Weighted clusters for the transverse-field Ising ferromagnet on the rhombus-decorated Union Jack lattice, J = (−1, −1, −1), h = 1.5

Spins 1/2 with Pauli matrices X, Y, Z sit on the infinite Union Jack lattice with every bond replaced by two paths of two bonds. Its 2D cell has 14 sites (A, B, C1 to C4, D1 to D8), and C1(−1,0) is C1 shifted by (−1,0) cells. Each cell's 24 bonds form three symmetry classes:
class 1, J₁ = −1: A–C1, A–C1(−1,0), A–C2, A–C2(0,1), A–C3, A–C3(0,−1), A–C4, A–C4(1,0) (making a connected net)
class 2, J₂ = −1: A–D1, A–D2(−1,0), A–D3(−1,0), A–D4(−1,−1), A–D5(0,−1), A–D6(0,−1), A–D7, A–D8 (making eight-arm stars)
class 3, J₃ = −1: B–D1, B–D2, B–D3, B–D4, B–D5, B–D6, B–D7, B–D8(1,1) (making eight-arm stars)
H = Σ J ZᵢZⱼ − h Σ Xᵢ counts each bond once, with h = 1.5. Bound the ground-state energy per site, e.

Bounds are rounded outwards (lower ones down, upper ones up). Gaps and percentages come from the printed numbers.

Let z₁, z₂, z₃ be the means of ⟨ZZ⟩ over each class and x(A), x(B), x(C), x(D) those of ⟨X⟩ over each letter's sites. Then e = −(4/7)z₁ − (4/7)z₂ − (4/7)z₃ − (3/28)x(A) − (3/28)x(B) − (3/7)x(C) − (6/7)x(D). A site's X term anticommutes with its half of its bonds, of norm 8 at an A site, 4 at a B site, 1 at a C site and 1 at a D site. Their squares add, so e ≥ −(1/14)√(1.5² + 8²) − (1/14)√(1.5² + 4²) − (2/7)√(1.5² + 1²) − (4/7)√(1.5² + 1²) ≥ −2.4318.

Any state bounds e from above. These repeat a unit along the given cell vectors, perhaps with commuting or disjoint gates on top, so that interval arithmetic can evaluate them on the infinite lattice.
optimized unit | repeated by | e ≤
14 unentangled spins | (1,0) (0,1) | −2.1615
14 spins with 24 commuting gates exp(−iθSᶻSᶻ), one a bond, in local axes | (1,0) (0,1) | −2.1625
two 14-site clusters | (1,0) (0,2) | −2.1623
one 14-site cluster joined by two 4-site gates | (1,0) (0,1) | −2.1625

For Anderson's cluster bound, spread one cell's total couplings, −8 for z₁, −8 for z₂, −8 for z₃, −1.5 for x(A), −1.5 for x(B), −6 for x(C) and −12 for x(D), over the matching terms in a cluster, to make an operator W. Averaged over its symmetry copies, ⟨W⟩ = 14e in the ground state, so e ≥ λ/14 for its lowest eigenvalue λ. The weights can be tuned, and other terms added with weights that cancel over equivalent places, since neither changes that average. These are four of 38 clusters tried with tuned weights, each the best trade-off of bound and simplicity in its size range:
I, a hexagon: A, C1, A(1,0), D3, B, D7
II, a hexagon with three of its 31 neighbours: A, C1, A(1,0), D2, B, D1, C4(1,0), D3, D7
III, a square with six of its 20 neighbours and one further site: A, D1, B, D7, D4, D8(1,1), A(1,1), C1, C3, C2(0,1), C4(1,0)
IV, a class-1 square with eight of its 28 neighbours and two further sites: A, C1, A(1,0), C4(1,0), D1, D2, D3, D7, D4(0,−1), D5(0,−1), D6(0,−1), D8(1,0), B, B(0,−1)

The table has certified lower bounds on e, with the number of free weights in brackets. The gap is from a row's best bound to the best trial state's energy, relative to that energy's magnitude, 2.1625.
cluster | sites | bonds by class | equal weights | tuned weights | added pair terms | added three-site terms | gap | seconds
I | 6 | 2+2+2 | −2.1683 | none free | none free | none free | 0.27% | <0.1
II | 9 | 4+4+4 | −2.1649 | none free | none free | none free | 0.11% | <0.1
III | 11 | 4+4+4 | −2.1679 | −2.1644 (4) | −2.1643 (17) | −2.1643 (80) | 0.083% | 2
IV | 14 | 4+8+8 | −2.1640 | none free | none free | not run | 0.069% | 5

Number the sites of I from 1 to 6. Equal weights put −4 for z₁ on 1–2, 2–3; −4 for z₂ on 1–6, 3–4; −4 for z₃ on 4–5, 5–6; −0.75 for x(A) on 1, 3; −1.5 for x(B) on 5; −6 for x(C) on 2; −6 for x(D) on 4, 6. Interval Cholesky factorization proves W ≥ −30.3560, so e ≥ −2.1683.

The best lower bound is the table's entry for IV with equal weights, whose certificate isn't printed. So −2.1640 ≤ e ≤ −2.1625. Quantum Monte Carlo on 896 sites at temperature 1/10 gives an uncertified −2.1627 ± 0.0004.

Retuning cluster III, without added terms, at other values of h gives these bounds, beside some of its uncertified means:
h | e ≥ | x(A) | x(B) | x(C) | x(D)
0 | −1.7143 | 0.00 | 0.00 | 0.00 | 0.00
0.5 | −1.7688 | 0.03 | 0.07 | 0.24 | 0.24
1 | −1.9246 | 0.07 | 0.15 | 0.45 | 0.45
2 | −2.4731 | 0.26 | 0.43 | 0.73 | 0.74
2.5 | −2.8447 | 0.47 | 0.64 | 0.84 | 0.84
3.5 | −3.7211 | 0.76 | 0.88 | 0.94 | 0.94
Used as a trial state at another h, the original ground state has energy e + (−(1/14)x(A) − (1/14)x(B) − (2/7)x(C) − (4/7)x(D))(h − 1.5), which can't be below that row's bound. Since e ≤ −2.1625, h = 2 gives (1/14)x(A) + (1/14)x(B) + (2/7)x(C) + (4/7)x(D) ≤ (−2.4731 + 2.1625)/(−0.5) ≤ 0.622 and h = 1 gives (1/14)x(A) + (1/14)x(B) + (2/7)x(C) + (4/7)x(D) ≥ (−1.9246 + 2.1625)/0.5 ≥ 0.475.